Lowest level of a polyomino of 18 squares with free and hard walls

· · · · · A · ·
· · · · B C · ·
D E F G H I J K
· L M N O P · ·
· Q R · · · · ·

In the union of these 18 unit squares, a particle has the energy ∫|∇ψ|² + ∮αψ², so that ∂ψ/∂n + αψ = 0 on the boundary. Here α = ∞ (hard, ψ = 0) along the bottom of QR; and α = 0 (free, or Neumann) on every other wall. Bound the lowest eigenvalue λ, in the continuum. Then bound the probabilities of some well-occupied squares.

Bounds, including those on probabilities, are rounded outwards (lower ones down, upper ones up). Gaps and the probabilities' ranges come from the printed bounds.

Along a straight run of squares, the energy per unit probability is at least the lowest level of an interval with the same length and end coefficients.

direction | runs | length | α at the ends | level ≥
along x | A | 1 | 0, 0 | 0
along x | BC, QR | 2 | 0, 0 | 0
along x | DEFGHIJK | 8 | 0, 0 | 0
along x | LMNOP | 5 | 0, 0 | 0
along y | ACIP | 4 | 0, 0 | 0
along y | BHO | 3 | 0, 0 | 0
along y | D, J, K | 1 | 0, 0 | 0
along y | ELQ, FMR | 3 | 0, ∞ | 0.2741
along y | GN | 2 | 0, 0 | 0

No square's two runs are cheaper than A's, so slicing gives only λ ≥ 0.

From above, try a piecewise bilinear ψ with these corner values:

 ·  ·  ·  ·  · 19 19  ·  ·
 ·  ·  ·  · 17 18 18  ·  ·
 8  8  9 11 15 17 18 20 20
 8  8  8 11 14 16 18 20 20
 ·  4  5  7 13 16 17  ·  ·
 ·  0  0  0  ·  ·  ·  ·  ·

Summed over A to R, ∫|∇ψ|² = (6 + 28 + 4 + 0 + 4 + 40 + 76 + 30 + 16 + 24 + 0 + 76 + 112 + 168 + 40 + 16 + 124 + 226)/6 = 165 and ∫ψ² = (12324 + 10114 + 11344 + 2304 + 2452 + 3442 + 5890 + 8664 + 10720 + 13008 + 14400 + 1444 + 2218 + 4638 + 7852 + 10108 + 244 + 436)/36 = 20267/6. So λ ≤ 990/20267 ≤ 0.04885.

Hersch's method gives each shared edge its own number p, and adds p∫ψ² over that edge to the energy on one side and −p∫ψ² on the other, which changes nothing in total. Each square then separates into intervals with these Robin coefficients at their ends (α at walls), and λ is at least the lowest square's level. The table gives each interval's two coefficients and its ground state, with rounded constants and coordinates measured within the square, and adds up the exact levels, each rounded down.

square | x ends: ground state | y ends: ground state | level ≥
A | (0, 0): 1 | (0.044, 0): cos(0.208(1−y)) | 0.0433
B | (0, −0.076): cosh(0.279x) | (0.126, 0): cos(0.348(1−y)) | −0.0780 + 0.1208 = 0.0428
C | (0.076, 0): cos(0.272(1−x)) | (0.014, −0.044): cosh(0.176y + 0.080) | 0.0741 − 0.0310 = 0.0431
D | (0, 0.044): cos(0.208x) | (0, 0): 1 | 0.0433
E | (−0.044, −0.187): cosh(0.491x − 0.090) | (0.314, 0): cos(0.533(1−y)) | −0.2411 + 0.2837 = 0.0426
F | (0.187, −0.263): cosh(0.358x + 0.58) | (0.182, 0): cos(0.414(1−y)) | −0.1285 + 0.1714 = 0.0429
G | (0.263, −0.256): sinh(0.245x + 1.7) | (0.107, 0): cos(0.321(1−y)) | −0.0602 + 0.1032 = 0.0430
H | (0.256, −0.089): cos(0.370x − 0.61) | (0.04, −0.126): cosh(0.306y + 0.13) | 0.1365 − 0.0938 = 0.0427
I | (0.089, −0.092): cosh(0.106x + 1.2) | (0.07, −0.014): cos(0.232y − 0.29) | −0.0112 + 0.0540 = 0.0428
J | (0.092, −0.044): cos(0.208x − 0.42) | (0, 0): 1 | 0.0432
K | (0.044, 0): cos(0.208(1−x)) | (0, 0): 1 | 0.0433
L | (0, −0.19): cosh(0.450x) | (0.885, −0.314): sin(0.496y + 0.51) | −0.2027 + 0.2455 = 0.0428
M | (0.19, −0.524): cosh(0.697x + 0.28) | (1.066, −0.182): cos(0.727y − 0.97) | −0.4860 + 0.5284 = 0.0424
N | (0.524, −0.233): cos(0.392x − 0.93) | (0, −0.107): cosh(0.333y) | 0.1538 − 0.1110 = 0.0428
O | (0.233, −0.119): cos(0.288x − 0.68) | (0, −0.04): cosh(0.201y) | 0.0830 − 0.0406 = 0.0424
P | (0.119, 0): cos(0.338(1−x)) | (0, −0.07): cosh(0.268y) | 0.1144 − 0.0717 = 0.0427
Q | (0, −0.268): cosh(0.542x) | (∞, −0.885): sin(0.581y) | −0.2938 + 0.3371 = 0.0433
R | (0.268, 0): cos(0.496(1−x)) | (∞, −1.066): sinh(0.448y) | 0.2456 − 0.2007 = 0.0449

Hence λ ≥ 0.0424, set by M and O. Subdividing tightens this. Each row below uses the optimal p on its grid for the lower bound, and Rayleigh–Ritz with piecewise biquadratic functions for the upper one. Graded parts grow as 1:3:5:… from both ends.

parts per side | numbers p | functions | lower | upper | gap/upper | time
1 | 23 | 94 | 0.0430 | 0.0452 | 4.9% | 10 ms
2 equal | 118 | 332 | 0.04398 | 0.04490 | 2.0% | 20 ms
4 graded | 524 | 1240 | 0.04450 | 0.04477 | 0.60% | 0.2 s
8 graded | 2200 | 4784 | 0.044671 | 0.044741 | 0.16% | 0.2 s
16 graded | 9008 | 18784 | 0.044718 | 0.044737 | 0.042% | 1.0 s

Add a potential ±v where the ground state has probability P. As a trial state it gives λ(±v) ≤ λ ± vP, so with λ ≤ 0.044737, Hersch's lower bounds on λ(+v) and λ(−v) confine P.

place | v | λ(+v) ≥ | λ(−v) ≥ | proved range of P | best trial state
K | 0.01 | 0.045844 | 0.043533 | 11.0% to 12.1% | 11.6%
J | 0.02 | 0.046790 | 0.042569 | 10.2% to 10.9% | 10.6%
A | 0.02 | 0.046703 | 0.042621 | 9.8% to 10.6% | 10.2%
C | 0.02 | 0.046604 | 0.042779 | 9.3% to 9.8% | 9.6%